The spin population of P in quartet MgP from energy bounds alone

MgP has a bond of 2.56 Å, with z pointing from Mg to P. Ĥ is the Coulomb Hamiltonian of 7 electrons (20 more are frozen) in 8 orbitals: 7σ² 8σ² 3π² 9σ¹ of Hartree–Fock (ROHF) in cc-pVTZ, and the 3 virtual combinations closest to the ANO-RCC-MB space. Its rounded integrals define a finite-basis problem, not the continuum one. Energies are in mEh, with totals counted from E(ROHF) = −540.333 Eh. The spin-averaged Fock levels are 7σ −683 (87% on P), 8σ −329 (76% on P), 3π −136 (95% on P), 9σ −117 (90% on Mg), 4π 83 (95% on Mg) and 10σ 207 (73% on Mg). Percentages are uncertified weights of orbitals on atoms and, below, of vectors in excitations i → a of the ROHF determinant (only the largest are listed).

ψ is the lowest of 352 ⁴A₂ states (in C₂v), and A is the spin population of P, n↑ − n↓ on that atom for the largest S_z. Operators are projected on these states. Atomic orbitals are the valence ANO-RCC-MB functions, projected on the active orbitals and Löwdin-orthogonalized. Enclose ⟨A⟩ in ψ from the concavity of the lowest energy of Ĥ + λA, using a sharp floor under the second level and these trial states, found anew at each λ in fixed orbitals: configuration interaction truncated by excitation rank. Bounds are rounded outwards. Widths are taken from the printed bounds; other table entries, intermediate steps and diagnostics use unrounded values.

As exceptions, the worked example's bounds on ⟨A⟩, its δ, each λ* and ratios quoted in the text come from the printed numbers. The Ritz bound U is rounded up, and Temple's L down.

Shell by shell, ROHF gives 2×0.9537 (3π) + 0.1061 (9σ) ≈ 2.013. A's spectrum lies between A₋ = −1 and A₊ = 4. With ψ as a trial state, the lowest ⁴A₂ level of Ĥ + λ(A − 2.01) obeys E₀(λ) ≤ E₀(0) + λ(⟨A⟩ − 2.01). So ⟨A⟩ is enclosed by a Ritz bound U ≥ E₀(0) and Temple's L = E − σ²/(β − E) ≤ E₀(±λ), where E and σ are a trial state's mean energy and spread. β is the second level (at λ = 0, 67% 8σ → 9σ) rounded down, and is proved by an untimed Cholesky factorization after lifting the lowest state. λ is in mEh.

CISDT (220 functions) has U = −21.829. At λ = 10, L = −20.0702 − 6.7958²/(80 + 20.0702) ≈ −20.532, so ⟨A⟩ ≥ 2.01 + (−20.532 + 21.829)/10 ≈ 2.13. At λ = −10, L = −24.3265 − 6.9075²/(71 + 24.3265) ≈ −24.828, so ⟨A⟩ ≤ 2.01 + (−21.829 + 24.828)/10 ≈ 2.31.
λ | E | σ | β | L | ⟨A⟩
−50 | −41.303 | 8.32 | 55 | −42.023 | ≤ 2.42
−20 | −27.551 | 7.13 | 66 | −28.095 | ≤ 2.33
−10 | −24.327 | 6.91 | 71 | −24.828 | ≤ 2.31
−5 | −22.986 | 6.83 | 73 | −23.474 | ≤ 2.34
−2 | −22.270 | 6.80 | 74 | −22.752 | ≤ 2.48
0 | −21.830 | 6.79 | 75 | −22.307 | –
2 | −21.419 | 6.78 | 76 | −21.891 | ≥ 1.97
5 | −20.858 | 6.78 | 78 | −21.323 | ≥ 2.11
10 | −20.070 | 6.80 | 80 | −20.532 | ≥ 2.13
20 | −19.048 | 6.93 | 85 | −19.510 | ≥ 2.12
50 | −20.336 | 8.16 | 99 | −20.894 | ≥ 2.02

Summed over excited states, the uncertified curvature −E₀″(0) is χ = 2×0.534²/98 (67% 8σ → 9σ) + 2×0.208²/180 (42% 3π → 4π) + 2×0.154²/196 (55% 8σ 9σ → 3π 4π) + 2×0.204²/274 (75% 8σ → 10σ) + … ≈ 0.00739. If the uncertainty δ = U − L(0) = 0.478 and χ stayed constant, ±λ would give a width of 2δ/λ + χλ, which is least, 0.17, at λ* = √(0.956/0.00739) ≈ 11. Of the actual 0.18, rounding aside, about 53% comes from the errors of L, 43% from curvature and the rest from the error of U.

For each trial space, trying round λ in a range set by λ*, the excitation gap and A's spread, and with the width in units of 0.210, the distance from ROHF's 2.013 to the uncertified true 2.223:
trial | dimension | ms each | δ | λ* | best λ tried | lower | upper | width
ROHF | 1 | <0.1 | 140 | 190 | ±100 | 0.0 | A₊ | 19
CIS | 14 | 0.4 | 120 | 180 | 50, −200 | 0.0 | 3.5 | 17
CISD | 83 | 0.8 | 8.8 | 49 | ±50 | 1.90 | 2.74 | 4.0
CISDT | 220 | 4 | 0.48 | 11 | ±10 | 2.13 | 2.31 | 0.86
CISDTQ | 330 | 7 | 0.031 | 2.9 | ±2 | 2.200 | 2.246 | 0.22

From CISDT to CISDTQ, δ shrinks 15-fold and the width 3.9-fold. The ROHF value, 2.0135, is first excluded by CISDT, and CISDTQ proves that correlation in this space raises ⟨A⟩ by 0.186 to 0.233. ⟨A⟩ is positive, as CISD is the first to prove. Of the uncertified shift, 0.210, changes of spin occupation (chiefly 8σ +0.056, 3π −0.016, 9σ −0.068, 4π +0.013 and 10σ +0.012) supply 0.027. The other 0.183 is off-diagonal, A_pq times the spin density matrix, with its largest terms from 8σ–10σ (2×0.291×0.128 ≈ 0.074), 8σ–9σ (2×0.273×0.136 ≈ 0.074) and 7σ–10σ (2×0.302×0.0492 ≈ 0.030).

Varying Mg–P, with new orbitals but λ kept near its best value above, CISDTQ gives:
Mg–P | ROHF value | β − U | δ | λ | lower | upper
2.20 Å | 1.91 | 122 | 0.024 | ±2 | 1.992 | 2.028
2.56 Å | 2.01 | 97 | 0.031 | ±2 | 2.200 | 2.246
3.50 Å | 2.92 | 85 | 0.0011 | ±1 | 2.8927 | 2.8969
4.10 Å | 2.97 | 95 | 0.00012 | ±1 | 2.97233 | 2.97291

So ⟨A⟩ rises at each step from 2.20 Å to 4.10 Å.